Can one electron bind five equal nuclei as a regular pentagon, in a π state? Bounding the critical charge with a few certificates

An electron moves around these fixed nuclei, whose positions in bohr are R times these (x, y, z):
  1: charge 1 at (0.85, 0, 0)
  2: charge 1 at (0.26, 0.81, 0)
  3: charge 1 at (−0.69, 0.5, 0)
  4: charge 1 at (−0.69, −0.5, 0)
  5: charge 1 at (0.26, −0.81, 0)
E(R) is the lowest level that is odd in z. In atomic units, without the constant repulsion between the nuclei, H = −∇²/2 + V, where V is the sum over the nuclei of −(charge)/(distance from the nucleus). The lowest such state is χ = z times a positive function, as it has no nodes beyond those that its symmetry forces. Since ∇²χ = 0, ∇²(χf) = χΔf, where Δf = ∇²f + 2∇χ·∇f/χ.

The nuclei repel with an energy C/R, where C, the sum of their inverse distances at R = 1, is just over 8.085. If every nucleus has charge Z ≤ 2 instead, and all distances are divided by Z, the total energy is Z²(E(R) + ZC/R). An atom and bare nuclei far apart have −Z²/8 in this symmetry. So the shape is bound only if
  ZC < −R(E(R) + 1/8).
Variational calculations with many Gaussians find the right side largest near R = 7.8, where E ≈ −0.5747 makes it 3.508 (computed). So the condition can be met up to about Z = 0.434. The task is to prove, without a basis set, that the right side is at most K = 3.6 for every R up to 30.

A few values of R are enough. With lengths in units of R, R²H is the kinetic energy plus R times a fixed potential, so R²E(R) is a minimum of linear functions of R. It is therefore concave, and lies above its chords. It is 0 at R = 0. The claim is that it lies above the parabola −R²/8 − KR. If a proved bound E ≥ e puts it above by a margin
  m = R²(1/8 + e) + KR,
call √(8m) that point's radius. The chord between two points R₁ < R₂ stays above the parabola if R₂ − R₁ is at most the sum of their radii, since the tangent from each point touches the parabola one radius away. So it is enough to cover the range from 0 to 30 with intervals of these radii, the last of them centred at 30 or beyond.

The local energy of φ = χ exp(−S) is
  W = Hφ/φ = V + ΔS/2 − |∇S|²/2.
For any state ψ of this symmetry, integration by parts gives ⟨ψ|H − W|ψ⟩ = ∫|∇ψ − ψ∇φ/φ|²/2 ≥ 0, so E ≥ inf W (Barta's inequality). Here S must be finite inside the region. It may have cusps, but no kink across a surface, which would add a delta function to W. “Proved” means that W ≥ the bound was verified for all configurations by interval arithmetic on boxes, with 1/r as a coordinate far away, and with each pole bounded through its coefficient. Proved bounds on E, and their radii, are rounded down.

Terms that are alike share a coefficient, and are written as sums:
  Σ is over all the nuclei
  Σ_K is over the pairs (1, 2), (1, 5), (2, 3), (3, 4) and (4, 5), 1.0R apart
Inside a sum, a is the electron's distance from the first nucleus and b from the second. So |∇a| = 1 and Δa = 4/a, and c = ∇a·∇b is the cosine of the angle between the directions to the two nuclei. Also r² = x² + y² + z².

Each new term in S comes from a scan of simple ones, with constants sized from the charges and the variational calculation at that R. Every candidate in turn is added, with all the coefficients roughly optimized, and one is picked by how much of the gap to the computed E it closes, with a penalty for its length. The other candidates shown are sampled afterwards, favouring those that gain, but leaving out any that beat it or nearly tie.

Round 1. Try R = 2. There E ≈ −1.49 (computed), which would allow a radius of 3.7. With only the term Σ(a), S loses too much of the margin. Try about 16 candidates for another term, including these:
  term | best bound | radius
  ln(Σ(1/(3 + a))) | −1.590 | 3.3
  ln(Σ(1/(10 + a))) | −1.596 | 3.2
  ln(Σ(exp(−0.5a))) | −1.513 | 3.6
Keep ln(Σ(exp(−0.5a))).
With S = 0.1 Σ(a) − 2 ln(Σ(exp(−0.5a))), E ≥ −1.52 is proved.
So m = 2²(1/8 − 1.52) + 3.6×2 ≈ 1.62, and the radius is at least 3.6, which reaches from 0 to 5.6. The intervals now reach R = 5.6.

Round 2. Step beyond the intervals by about the last radius, and try R = 9. There E ≈ −0.5136 (computed), which would allow a radius of 2.7. The terms so far give at best −0.551 (computed), which loses too much of the margin. Try about 50 candidates for another term, including these:
  term | best bound | radius
  ln(Σ(exp(−0.25a))) | −0.522 | 1.4
  ln(Σ(a)) | −0.551 | none
  Σ_K(ab/(a + b)) | −0.551 | none
Keep ln(Σ(exp(−0.25a))). That is still too low, so try about 50 candidates for another term, including these:
  term | best bound | radius
  Σ_K(ln(50 + (a − b)²)) | −0.5197 | 1.9
  Σ(√(50 + a²)) | −0.5203 | 1.7
  z²/(20 + r²) | −0.5224 | 1.3
  Σ(ln(5 + a)) | −0.5212 | 1.6
Keep Σ_K(ln(50 + (a − b)²)).
With S = −0.012 Σ(a) − 0.27 ln(Σ(exp(−0.5a))) − 2.8 ln(Σ(exp(−0.25a))) + 0.4 Σ_K(ln(50 + (a − b)²)), E ≥ −0.5199 is proved.
So m = 9²(1/8 − 0.5199) + 3.6×9 ≈ 0.413, and the radius is at least 1.8, which reaches from 7.2 to 10.8. That leaves a hole between 5.6 and 7.2.

Round 3. Try R = 6.4, inside the hole. There E ≈ −0.6700 (computed), which would allow a radius of 2.4.
With S = −0.03 Σ(a) − 0.4 ln(Σ(exp(−0.5a))) − 3.4 ln(Σ(exp(−0.25a))) + 0.5 Σ_K(ln(50 + (a − b)²)), E ≥ −0.6779 is proved.
So m = 6.4²(1/8 − 0.6779) + 3.6×6.4 ≈ 0.393, and the radius is at least 1.7, which reaches from 4.7 to 8.1. The intervals now reach R = 10.8.

Round 4. Step beyond the intervals by about the last radius, and try R = 12. There E ≈ −0.4098 (computed), which would allow a radius of 4.2.
With S = −0.003 Σ(a) − 0.2 ln(Σ(exp(−0.5a))) − 2.4 ln(Σ(exp(−0.25a))) + 0.3 Σ_K(ln(50 + (a − b)²)), E ≥ −0.4164 is proved.
So m = 12²(1/8 − 0.4164) + 3.6×12 ≈ 1.24, and the radius is at least 3.1, which reaches from 8.9 to 15.1. The intervals now reach R = 15.1.

Round 5. Step beyond the intervals by about the last radius, and try R = 18. There E ≈ −0.3065 (computed), which would allow a radius of 6.9.
With S = 0.003 Σ(a) − 0.12 ln(Σ(exp(−0.5a))) − 2 ln(Σ(exp(−0.25a))) + 0.16 Σ_K(ln(50 + (a − b)²)), E ≥ −0.3121 is proved.
So m = 18²(1/8 − 0.3121) + 3.6×18 ≈ 4.18, and the radius is at least 5.7, which reaches from 12.3 to 23.7. The intervals now reach R = 23.7.

Round 6. The end of the range needs a certificate of its own, so try R = 30. There E ≈ −0.2327 (computed), which would allow a radius of 9.4.
With S = 0.003 Σ(a) + 1.97 ln(Σ(exp(−0.5a))) − 6 ln(Σ(exp(−0.25a))) + 0.07 Σ_K(ln(50 + (a − b)²)), E ≥ −0.2359 is proved.
So m = 30²(1/8 − 0.2359) + 3.6×30 ≈ 8.19, and the radius is at least 8, which reaches from 22 to 38. The intervals now reach R = 38.

These 6 certificates prove E(R) ≥ −1/8 − 3.6/R for all R ≤ 30. So at none of those sizes can one electron bind this shape if 0.446 ≤ Z ≤ 2, where the lower end is just over K/C. In particular, H₅⁴⁺ is not bound in this shape and state at any of these sizes.